Is Seidl's plan optimal for four particles with a Gaussian repulsion?

On a continuous line, the unit cells from x = 0 to 13 have constant densities ρ = A 0.15, B 0.2, C 0.25, D 0.35, E 0.4, F 0.45, G 0.45, H 0.45, J 0.4, K 0.35, L 0.25, M 0.2, P 0.1. Pairs at distance d repel with w = exp(−d²/6.25). V is the least mean repulsion of any plan, a joint distribution of the 4 positions with density ρ.

Bounds on V are rounded outwards (lower ones down, upper ones up), and percentages come from the printed numbers. Numbers after “at least” are rounded down, and those after “within” up, as is the constant κ.

With ∫xρ = 25.7 and ∫x²ρ ≈ 202.833, the mean d² of a pair is at most (2/3)(202.833 − 660.49/4) ≈ 25.14, which would need a fixed centre of mass. As w is falling and convex in d², V ≥ 0.107.

The running totals of ρ are 0.15, 0.35, 0.6, 0.95, 1.35, 1.8, 2.25, 2.7, 3.1, 3.45, 3.7, 3.9, 4. Seidl's plan puts particles where they reach t, t + 1, t + 2 and t + 3, for t uniform in (0, 1), moving linearly through
t | positions | repulsion, at the unrounded positions
0 | 0, 4.13, 6.44, 8.75 | 0.950
0.1 | 0.67, 4.38, 6.67, 9 | 0.997
0.15 | 1, 4.5, 6.78, 9.14 | 1.022
0.25 | 1.5, 4.75, 7, 9.43 | 1.057
0.35 | 2, 5, 7.22, 9.71 | 1.102
0.45 | 2.4, 5.22, 7.44, 10 | 1.128
0.6 | 3, 5.56, 7.78, 10.6 | 1.128
0.7 | 3.29, 5.78, 8, 11 | 1.102
0.8 | 3.57, 6, 8.25, 11.5 | 1.057
0.9 | 3.86, 6.22, 8.5, 12 | 1.022
0.95 | 4, 6.33, 8.63, 12.5 | 0.975
1 | 4.13, 6.44, 8.75, 13 | 0.939
Integrating over t gives V ≤ 1.06052. The plan would be optimal if w were convex in d, but w is concave below d ≈ 1.77. The tangent at d = 2.81 stays under w down to 0, and using it on that stretch makes w convex and gives V ≥ 1.03175. The two differ because neighbours come within 2.23.

A plan on cell centres becomes a continuous one, with the same distances, when all particles slide together across their cells. This one gives V ≤ 1.114:
probability | cells | d | repulsion, rounded
0.1 | AEGJ | 4, 6, 8, 2, 4, 2 | 0.0773 + 0.0032 + 4×10⁻⁵ + 0.5273 + 0.0773 + 0.5273 ≈ 1.2124
0.05 | AEGK | 4, 6, 9, 2, 5, 3 | 0.0773 + 0.0032 + 2×10⁻⁶ + 0.5273 + 0.0183 + 0.2369 ≈ 0.8630
0.1 | BEGK | 3, 5, 8, 2, 5, 3 | 0.2369 + 0.0183 + 4×10⁻⁵ + 0.5273 + 0.0183 + 0.2369 ≈ 1.0377
0.1 | BEHK | 3, 6, 8, 3, 5, 2 | 0.2369 + 0.0032 + 4×10⁻⁵ + 0.2369 + 0.0183 + 0.5273 ≈ 1.0226
0.1 | CFHK | 3, 5, 7, 2, 4, 2 | 0.2369 + 0.0183 + 0.0004 + 0.5273 + 0.0773 + 0.5273 = 1.3875
0.15 | CFHL | 3, 5, 8, 2, 5, 3 | 0.2369 + 0.0183 + 4×10⁻⁵ + 0.5273 + 0.0183 + 0.2369 ≈ 1.0377
0.1 | DFHL | 2, 4, 7, 2, 5, 3 | 0.5273 + 0.0773 + 0.0004 + 0.5273 + 0.0183 + 0.2369 = 1.3875
0.1 | DFJM | 2, 5, 8, 3, 6, 3 | 0.5273 + 0.0183 + 4×10⁻⁵ + 0.2369 + 0.0032 + 0.2369 ≈ 1.0226
0.1 | DGJM | 3, 5, 8, 2, 5, 3 | 0.2369 + 0.0183 + 4×10⁻⁵ + 0.5273 + 0.0183 + 0.2369 ≈ 1.0377
0.05 | DGJP | 3, 5, 9, 2, 6, 4 | 0.2369 + 0.0183 + 2×10⁻⁶ + 0.5273 + 0.0032 + 0.0773 ≈ 0.8630
0.05 | EGJP | 2, 4, 8, 2, 6, 4 | 0.5273 + 0.0773 + 4×10⁻⁵ + 0.5273 + 0.0032 + 0.0773 ≈ 1.2124

For a lower bound, take any plan and round each coordinate up or down at random, independently and without bias, to a mesh of spacing h. That adds a variance of h²/6 on average, so if w″ ≤ κ the repulsion rises by at most κh²/6 for each pair, or κh² in all. Here w″ peaks at d² = 9.375, and κ = 0.143 suffices. Whatever the plan, each cell's weight goes equally to its ends, giving node occupations m. So for any potential u on the nodes, the rounded plan costs at least the mesh bound, Σmu + min(repulsion − Σu), minimized over all their configurations. For h = 1, with an optimal u rounded:
x = 0, 1, 2, 3, 4, 5, 6, 7, 8, 9, 10, 11, 12, 13: m = 0.075, 0.175, 0.225, 0.3, 0.375, 0.425, 0.45, 0.45, 0.425, 0.375, 0.3, 0.225, 0.15, 0.05; u = 0.003, 0.165, 0.34, 0.646, 0.996, 1.186, 1.201, 1.198, 1.183, 0.993, 0.643, 0.338, 0.162, 0
Rounded down, Σmu is 3.4249 and the minimum is −2.3305, with particles at 4, 6, 8 and 11.

Finer meshes, with upper bounds from sliding plans across cells of side h (the best of which stands for V in gap/V), give
h | nodes | mesh bound | κh², rounded up | V ≥ | V ≤ | gap/V | time
1 | 14 | 1.094 | 0.143 | 0.951 | 1.114 | 15% | 0.02 s
1/2 | 27 | 1.067 | 0.036 | 1.031 | 1.073 | 4.0% | 0.04 s
1/4 | 53 | 1.0620 | 0.0090 | 1.0530 | 1.0632 | 0.96% | 0.3 s
1/8 | 105 | 1.06097 | 0.00224 | 1.05873 | 1.06115 | 0.23% | 3 s

The best of these bounds are 1.05873 ≤ V ≤ 1.06052, so Seidl's plan is within 0.17%, but not proved optimal. Changing the range in w = exp(−d²/s), and taking the better of the mesh h = 1/8 and the bounds from Seidl's plan:
s | V ≥ | V ≤ | Seidl's plan | which is
1 | 0.009170 | 0.009171 | 0.009171 | optimal, as the tangent at d = 1.13 leaves w unchanged at all its distances
2.25 | 0.1897 | 0.1898 | 0.1898 | optimal, as the tangent at d = 1.69 leaves w unchanged at all its distances
16 | 2.3378 | 2.3393 | 2.3587 | too high by at least 0.82%
56.25 | 4.1522 | 4.1530 | 4.2225 | too high by at least 1.6%